Magnetization steps of spins 1/2 on a polyhedron of 10 triangles, 2 pentagons and 5 hexagons

All 20 sites have spin s = 1/2. H = Σ J Sᵢ·Sⱼ over 35 bonds:
J = 1 on the path 1–2–…–20, 1–7, 1–8, 2–4, 3–10, 3–11, 4–14, 5–14, 6–17, 7–17, 8–19, 9–19, 11–13, 12–20, 13–15, 16–18, 18–20
Bound the lowest energy E(S) of each total spin. With M the total Sᶻ, which M are provably the ground state's in H − hM?

Bounds on E(S) are rounded outwards (lower ones down, upper ones up), and the largest ε is rounded up. Gaps, steps and percentages come from the printed numbers.

The polarized state has E(10) = 35×0.25 = 8.75. A magnon Σ uᵢS⁻ᵢ lowers this by ε if εuᵢ = Σⱼ J sⱼ(uᵢ − uⱼ). Here Σⱼ J sⱼ is 1.5 on {1,2,5,6,9,10,12,15,16,20} and 2 on {3,4,7,8,11,13,14,17,18,19}, which leads to ε(ε − 2)(ε² − 3ε + 1)(ε⁴ − (13/2)ε³ + 14ε² − (45/4)ε + 45/16)²(ε⁴ − (17/2)ε³ + 26ε² − (67/2)ε + 241/16)² = 0. The largest ε is the top root of ε⁴ − (17/2)ε³ + 26ε² − (67/2)ε + 241/16, just under 2.9136 (2-fold). Magnons are bosons whose hard cores and SᶻSᶻ repulsion (J > 0) only raise the energy, so E(10 − k) ≥ 8.75 − 2.9136k, and ε is the saturation field.

For S = 6, split H − 3M into solvable pieces and their symmetry images, whose minima add up to a lower bound. S(A) sums the spins on the sites A, and a ⊗ b → c gives the sizes of two spins and of their sum. M′ is a piece's own M:
  S₁·S₂ − M′ is least at 1/2 ⊗ 1/2 → 0: −0.75 − 1×0 = −0.75; likewise S₅·S₆, S₉·S₁₀, S₁₂·S₂₀ and S₁₅·S₁₆
  0.5 S(1,7,8)² − 1.5M′ is least at spin 1/2: 0.5×0.75 − 1.5×(1/2) = −0.375 [10 images]
The pieces' fields total 1.5 + 1 = 2.5 on 1, 2, 5, 6, 9, 10, 12, 15, 16, 20; 2×1.5 = 3 on 3, 4, 7, 8, 11, 13, 14, 17, 18, 19. The field missing on single spins costs at most 10×0.5×(1/2) = 2.5. Subtract the squares' s(s+1) terms, 11.25. The sum is −5×0.75 − 10×0.375 − 2.5 − 11.25 = −21.25, so at M = S, E(S) ≥ −21.25 + 3S.

A moment bound minimizes ⟨H⟩ requiring only ⟨O†O⟩ ≥ 0 for spin polynomials O of a given degree (at degree 3, scalars and vectors on connected sites), and that S² acts as S(S+1) in the moments used. From degree 2 it also uses two facts about a sector's lowest state: ⟨[H, Sᵢ·Sⱼ×Sₖ]⟩ = 0, and ⟨[O, [H, O]]⟩ ≥ 0 for O = Σ c Sᵢ·Sⱼ. At S = 6 the sizes are 16 (<0.1 s), 817 (3 s) and 2122 (9 s) moments. Certified bounds on E(S), with the pieces retuned for each S:
S | multiplets | magnons ≥ | pieces ≥ | degree 1 ≥ | degree 2 ≥ | degree 3 ≥ | trial ≤
9 | 19 | 5.836 | 5.750 | −3.001 | 5.638 | 5.830 | 5.837
8 | 170 | 2.922 | 2.750 | −5.401 | 2.597 | 2.913 | 2.972
7 | 950 | 0.009 | −0.250 | −7.534 | −0.247 | 0.112 | 0.301
6 | 3705 | −2.905 | −3.250 | −9.401 | −2.758 | −2.447 | −2.224
5 | 10,659 | −5.818 | −6.250 | −11.001 | −4.856 | −4.585 | −4.188
4 | 23,256 | −8.732 | −8.250 | −12.334 | −6.564 | −6.315 | −5.855
3 | 38,760 | −11.646 | −10.250 | −13.401 | −7.874 | −7.638 | −7.204
2 | 48,450 | −14.559 | −11.250 | −14.201 | −8.783 | −8.539 | −8.141
1 | 41,990 | −17.473 | −11.250 | −14.734 | −9.311 | −9.061 | −8.779
0 | 16,796 | −20.386 | −11.250 | −15.001 | −9.516 | −9.267 | −9.161

Relative to the spectrum's width, about 8.75 + 9.161 = 17.911, the worst gaps to the trial energies are 63% for magnons (at S = 0), 17% for pieces (at S = 2), 49% for degree 1 (at S = 9), 4.0% for degree 2 (at S = 4) and 2.6% for degree 3 (at S = 4).

M = S is lowest wherever its trial energy − hS is below the lower bound − hS′ of every other spin S′. That proves these steps below saturation:
  M = 0 between h = 0 and −9.061 + 9.161 = 0.1
  M = 8 between h = 2.972 − 0.112 = 2.86 and 5.836 − 2.972 = 2.864
The widest of these, at M = 0, spans 3.4% of the saturation field. The table leaves M = 1, 2, 3, 4, 5, 6, 7 and 9 undecided.